Three to six bosons with a Gaussian well and Coulomb repulsion in two dimensions: energy bounds

N bosons move in the two-dimensional continuum at zero total momentum, with H = Σpᵢ²/2m + Σv(rᵢⱼ) and
v(r) = −20 exp(−r²) + 5/r.
Units are ħ = m = 1. Bound the ground-state energy E for N = 3 to 6, and decide which clusters are stable.

Bounds and ranges are rounded outwards (lower ends down, upper ends up), with pair levels and h's gap to the continuum rounded down, and ⟨h⟩ and its terms up. Percentages come from the printed numbers, and those after ≤ are rounded up.

Pair bounds. E is at least the number of pairs times the lowest level of h = −a∇² + v. Dropping each pair's overall motion gives a = 1/(N − 1); the Hall–Post identity Σ(pᵢ − pⱼ)² = NΣpᵢ² − (Σpᵢ)² drops nothing and gives a = 2/N. From above, exp(−Σrᵢⱼ²/2Ns) gives each pair ⟨h⟩ = a/2s − 20/(1 + 2s) + 5 √(π/2)/√s. Percentages are gaps to the best upper bound, relative to its size.

N = 3. With a = 0.5, E ≥ 3 × (−2.128) = −6.384 (50%); with a ≈ 0.6667, E ≥ 3 × (−1.697) = −5.091 (20%, 0.02 s). At s = 0.518, E ≤ 3 × (0.6436 − 1.1162) = −1.4178; a function of Σrᵢⱼ² reaches −2.3113.

N = 4. With a ≈ 0.3333, E ≥ 6 × (−2.69) = −16.14 (67%); with a = 0.5, E ≥ 6 × (−2.13) = −12.78 (32%, 0.02 s). At s = 0.488, E ≤ 6 × (0.5123 − 1.1508) = −3.8310; a function of Σrᵢⱼ² reaches −4.9245.

N = 5. With a = 0.25, E ≥ 10 × (−3.04) = −30.40 (78%); with a = 0.4, E ≥ 10 × (−2.45) = −24.50 (43%, 0.01 s). At s = 0.47, E ≤ 10 × (0.4256 − 1.1685) = −7.4290; a function of Σrᵢⱼ² reaches −8.8078.

N = 6. With a = 0.2, E ≥ 15 × (−3.29) = −49.35 (88%); with a ≈ 0.3333, E ≥ 15 × (−2.69) = −40.35 (53%, 0.01 s). At s = 0.459, E ≤ 15 × (0.3632 − 1.1779) = −12.2205; a function of Σrᵢⱼ² reaches −13.9352.

Upper bounds from sums of K Gaussians exp(−Σcᵢⱼrᵢⱼ²), symmetrized as needed:
system | K | E ≤ | gap to the best lower bound | time
N = 3 | 1 | −1.418 | 86% | 0.01 s
N = 3 | 4 | −4.143 | 22% | 0.08 s
N = 3 | 12 | −4.259 | 20% | 0.4 s
N = 3 | 32 | −4.259 | 20% | 2.0 s
N = 4 | 1 | −3.831 | 93% | 0.01 s
N = 4 | 4 | −9.404 | 35% | 0.5 s
N = 4 | 10 | −9.642 | 32% | 1.4 s
N = 4 | 24 | −9.657 | 32% | 7.0 s
N = 5 | 1 | −7.43 | 100% | 0.02 s
N = 5 | 2 | −14.77 | 57% | 0.4 s
N = 5 | 6 | −16.75 | 45% | 3.3 s
N = 5 | 14 | −17.12 | 43% | 25 s
N = 6 | 1 | −12.22 | 107% | 0.1 s
N = 6 | 2 | −22.55 | 68% | 4.7 s
N = 6 | 4 | −25.18 | 58% | 16 s
N = 6 | 7 | −26.31 | 53% | 79 s
Temple's inequality is not used, as it needs ⟨H²⟩, which for this potential and these states diverges.

Uncertified moments, in h's lowest level / in the last trial state:
N | ⟨T⟩ | rms r | R: probability of r < R
3 | 4.640 / 4.251 | 0.8476 / 0.8805 | 0.4: 0.097 / 0.109; 0.75: 0.502 / 0.479; 1.4: 0.958 / 0.940
4 | 8.672 / 7.452 | 0.8003 / 0.8571 | 0.4: 0.098 / 0.120; 0.72: 0.502 / 0.464; 1.3: 0.959 / 0.921
5 | 13.58 / 10.99 | 0.7703 / 0.8456 | 0.4: 0.097 / 0.129; 0.7: 0.501 / 0.453; 1.2: 0.952 / 0.885
6 | 19.27 / 14.42 | 0.7491 / 0.8415 | 0.4: 0.096 / 0.136; 0.68: 0.491 / 0.438; 1.1: 0.933 / 0.831
Dividing ⟨h⟩'s excess by h's even-parity gap bounds the chance that a pair is outside that level: (−1.4196 + 1.697)/1.696 ≤ 17% for N = 3, (−1.609 + 2.13)/2.12 ≤ 25% for N = 4, (−1.712 + 2.45)/2.44 ≤ 31% for N = 5 and (−1.754 + 2.69)/2.68 ≤ 35% for N = 6.

Results. Two particles have energy in [−1.0458, −1.0457]. For N = 3, −5.091 ≤ E ≤ −4.259: it is 3.21 to 4.05 below its lowest break-up threshold. For N = 4, −12.78 ≤ E ≤ −9.657: it is 4.5 to 8.6 below its lowest break-up threshold. For N = 5, −24.50 ≤ E ≤ −17.12: it is 4 to 15 below its lowest break-up threshold. For N = 6, −40.35 ≤ E ≤ −26.31: it is 1.8 to 24 below its lowest break-up threshold.